Anticommuting sets for the transverse-field Ising model on an infinite decorated chain of four sites per cell

Each site has a spin ½ with Pauli matrices X, Y, Z, and a string is a product of these. H is the sum of h over all shifts of the site numbers by multiples of 4. Enclose the ground-state energy per cell, e₀, for
  (a) h = −Z₁Z₂ − Z₁Z₃ − 2Z₁Z₅ − Z₃Z₄ − Z₃Z₅ − 2Z₃Z₇ − 3X₁ − X₂ − 3X₃ − 3X₄
  (b) h = −2Z₁Z₂ − Z₁Z₃ − Z₁Z₅ − Z₃Z₄ − Z₃Z₅ − 2Z₃Z₇ − 2X₁ − X₂ − 3X₃ − 3X₄
  (c) h = Z₁Z₂ + Z₁Z₃ + Z₁Z₅ + Z₃Z₄ + Z₃Z₅ + Z₃Z₇ − 2X₁ − 2X₂ − 2X₃ − 2X₄

Bounds are rounded outwards (lower ones down, upper ones up). Percentages come from the rounded numbers as printed.

(a) Giving each term its own lowest eigenvalue, e₀ ≥ −18. After averaging the state over shifts, a string and its shifts have the same mean. These terms anticommute:
  Z₁Z₂ with X₁, X₂
  Z₁Z₃ with X₁, X₃
  Z₁Z₅ with X₁, X₅
  Z₃Z₄ with X₃, X₄
  Z₃Z₅ with X₃, X₅
  Z₃Z₇ with X₃, X₇
A sum Σ aP of mutually anticommuting strings squares to Σ a², so it is at least −√(Σ a²). Splitting the terms into such groups,
  −3X₁ − 2Z₁Z₅ ≥ −√(9 + 4) = −√13
  −X₂ − Z₁Z₂ ≥ −√(1 + 1) = −√2
  −3X₃ − 2Z₃Z₇ ≥ −√(9 + 4) = −√13
  −3X₄ − Z₃Z₄ ≥ −√(9 + 1) = −√10
  −Z₁Z₃ − Z₃Z₅ ≥ −2 (term by term)
and e₀ ≥ −2 − √2 − √10 − 2√13 ≥ −13.7876.

Putting a = ⟨P⟩ gives Σ⟨P⟩² ≤ 1 on any such set. These inequalities can be added with weights, even where the sets overlap. The weighted sets
  1 × {Z₁Z₂, X₂}
  1 × {Z₁Z₃, X₁}
  2 × {Z₃Z₄, X₄}
  2 × {Z₁Z₅, X₁}
  1 × {Z₃Z₅, X₃}
  2 × {Z₃Z₇, X₃}
add up to ⟨Z₁Z₂⟩² + ⟨Z₁Z₃⟩² + 2⟨Z₁Z₅⟩² + 2⟨Z₃Z₄⟩² + ⟨Z₃Z₅⟩² + 2⟨Z₃Z₇⟩² + 3⟨X₁⟩² + ⟨X₂⟩² + 3⟨X₃⟩² + 2⟨X₄⟩² ≤ 9. By Cauchy–Schwarz, with each squared coupling divided by its coefficient in that sum,
  ⟨h⟩² ≤ 9·(1 + 1 + 4/2 + 1/2 + 1 + 4/2 + 9/3 + 1 + 9/3 + 9/2) = 171,
so e₀ ≥ −3√19 ≥ −13.0767.

For an upper bound, take these blocks side by side (unnormalized, with Z = 1 on ↑), repeated every four sites:
  |↑⟩ + 4|↓⟩ on site 1, with ⟨X₁⟩ = 8/17, ⟨Z₁⟩ = −15/17
  |↑⟩ + 2|↓⟩ on site 2, with ⟨X₂⟩ = 4/5, ⟨Z₂⟩ = −3/5
  |↑⟩ + 4|↓⟩ on site 3, with ⟨X₃⟩ = 8/17, ⟨Z₃⟩ = −15/17
  3|↑⟩ + 4|↓⟩ on site 4, with ⟨X₄⟩ = 24/25, ⟨Z₄⟩ = −7/25
A term's mean is the product of its parts' means in the blocks. This gives ⟨h⟩ = −(−15/17)·(−3/5) − (−15/17)·(−15/17) − 2·(−15/17)·(−15/17) − (−15/17)·(−7/25) − (−15/17)·(−15/17) − 2·(−15/17)·(−15/17) − 3·(8/17) − 4/5 − 3·(8/17) − 3·(24/25) ≤ −11.9512.

Hence −13.0767 ≤ e₀ ≤ −11.9512, a gap of 9.4% of the trial energy's depth below the spectrum's mean (at 0). A ring of 12 sites gives −12.051 (uncertified).

(b) Term by term, e₀ ≥ −17. Grouping the terms,
  −2X₁ − Z₁Z₅ ≥ −√(4 + 1) = −√5
  −X₂ − 2Z₁Z₂ ≥ −√(1 + 4) = −√5
  −3X₃ − 2Z₃Z₇ ≥ −√(9 + 4) = −√13
  −3X₄ − Z₃Z₄ ≥ −√(9 + 1) = −√10
  −Z₁Z₃ − Z₃Z₅ ≥ −2 (term by term)
and e₀ ≥ −2 − 2√5 − √10 − √13 ≥ −13.2400.

The weighted sets
  2 × {Z₁Z₂, X₁}
  2 × {Z₁Z₂, X₂}
  1 × {Z₁Z₃, X₁}
  1 × {Z₁Z₃, X₃}
  5 × {Z₃Z₄, X₄}
  2 × {Z₁Z₅, X₁}
  2 × {Z₃Z₅, X₃}
  4 × {Z₃Z₇, X₃}
add up to 4⟨Z₁Z₂⟩² + 2⟨Z₁Z₃⟩² + 2⟨Z₁Z₅⟩² + 5⟨Z₃Z₄⟩² + 2⟨Z₃Z₅⟩² + 4⟨Z₃Z₇⟩² + 5⟨X₁⟩² + 2⟨X₂⟩² + 7⟨X₃⟩² + 5⟨X₄⟩² ≤ 19. By Cauchy–Schwarz,
  ⟨h⟩² ≤ 19·(4/4 + 1/2 + 1/2 + 1/5 + 1/2 + 4/4 + 4/5 + 1/2 + 9/7 + 9/5) = 5377/35,
so e₀ ≥ −12.3947.

For an upper bound, take these blocks side by side, repeated every four sites:
  5|↑⟩ + |↓⟩ on site 1, with ⟨X₁⟩ = 5/13, ⟨Z₁⟩ = 12/13
  4|↑⟩ + |↓⟩ on site 2, with ⟨X₂⟩ = 8/17, ⟨Z₂⟩ = 15/17
  4|↑⟩ + |↓⟩ on site 3, with ⟨X₃⟩ = 8/17, ⟨Z₃⟩ = 15/17
  4|↑⟩ + 3|↓⟩ on site 4, with ⟨X₄⟩ = 24/25, ⟨Z₄⟩ = 7/25
This gives ⟨h⟩ = −2·(12/13)·(15/17) − (12/13)·(15/17) − (12/13)·(12/13) − (15/17)·(7/25) − (15/17)·(12/13) − 2·(15/17)·(15/17) − 2·(5/13) − 8/17 − 3·(8/17) − 3·(24/25) ≤ −11.4457.

Hence −12.3947 ≤ e₀ ≤ −11.4457, a gap of 8.3% of the trial energy's depth below the spectrum's mean (at 0). A ring of 12 sites gives −11.503.

(c) Term by term, e₀ ≥ −14. Grouping the terms,
  −2X₁ + Z₁Z₃ ≥ −√(4 + 1) = −√5
  −2X₂ + Z₁Z₂ ≥ −√(4 + 1) = −√5
  −2X₃ + Z₃Z₅ ≥ −√(4 + 1) = −√5
  −2X₄ + Z₃Z₄ ≥ −√(4 + 1) = −√5
  Z₁Z₅ + Z₃Z₇ ≥ −2 (term by term)
and e₀ ≥ −2 − 4√5 ≥ −10.9443.

The weighted sets
  3 × {Z₁Z₂, X₂}
  2 × {Z₁Z₃, X₁}
  3 × {Z₃Z₄, X₄}
  2 × {Z₁Z₅, X₁}
  2 × {Z₃Z₅, X₃}
  2 × {Z₃Z₇, X₃}
add up to 3⟨Z₁Z₂⟩² + 2⟨Z₁Z₃⟩² + 2⟨Z₁Z₅⟩² + 3⟨Z₃Z₄⟩² + 2⟨Z₃Z₅⟩² + 2⟨Z₃Z₇⟩² + 4⟨X₁⟩² + 3⟨X₂⟩² + 4⟨X₃⟩² + 3⟨X₄⟩² ≤ 14. By Cauchy–Schwarz,
  ⟨h⟩² ≤ 14·(1/3 + 1/2 + 1/2 + 1/3 + 1/2 + 1/2 + 4/4 + 4/3 + 4/4 + 4/3) = 308/3,
so e₀ ≥ −10.1325.

For an upper bound, start from the state with X₁ = X₂ = X₃ = X₄ = 1, repeated every four sites. With c = cos θ and s = sin θ, U = exp(iθG/2) has U†PU = cP + i·sPG if P anticommutes with G. Apply U, with all its repeats, in turn for
  G = Y₁Z₃, c₁ = 24/25, s₁ = −7/25
  G = Z₁Y₂, c₂ = 24/25, s₂ = −7/25
  G = Z₃Y₄, c₃ = 24/25, s₃ = −7/25
Only products of the fixed strings have nonzero means in the starting state, so ⟨Z₁Z₂⟩ = s₂ = −7/25, ⟨Z₁Z₃⟩ = s₁ = −7/25, ⟨Z₁Z₅⟩ = ⟨Z₃Z₅⟩ = ⟨Z₃Z₇⟩ = 0, ⟨Z₃Z₄⟩ = s₃ = −7/25, ⟨X₁⟩ = c₁c₂ = 576/625, ⟨X₂⟩ = c₂ = 24/25, ⟨X₃⟩ = c₁c₃ = 576/625, ⟨X₄⟩ = c₃ = 24/25. This gives ⟨h⟩ = −7/25 − 7/25 − 7/25 − 2·(576/625) − 2·(24/25) − 2·(576/625) − 2·(24/25) = −8.3664.

Hence −10.1325 ≤ e₀ ≤ −8.3664, a gap of 21% of the trial energy's depth below the spectrum's mean (at 0). A ring of 12 sites gives −8.637.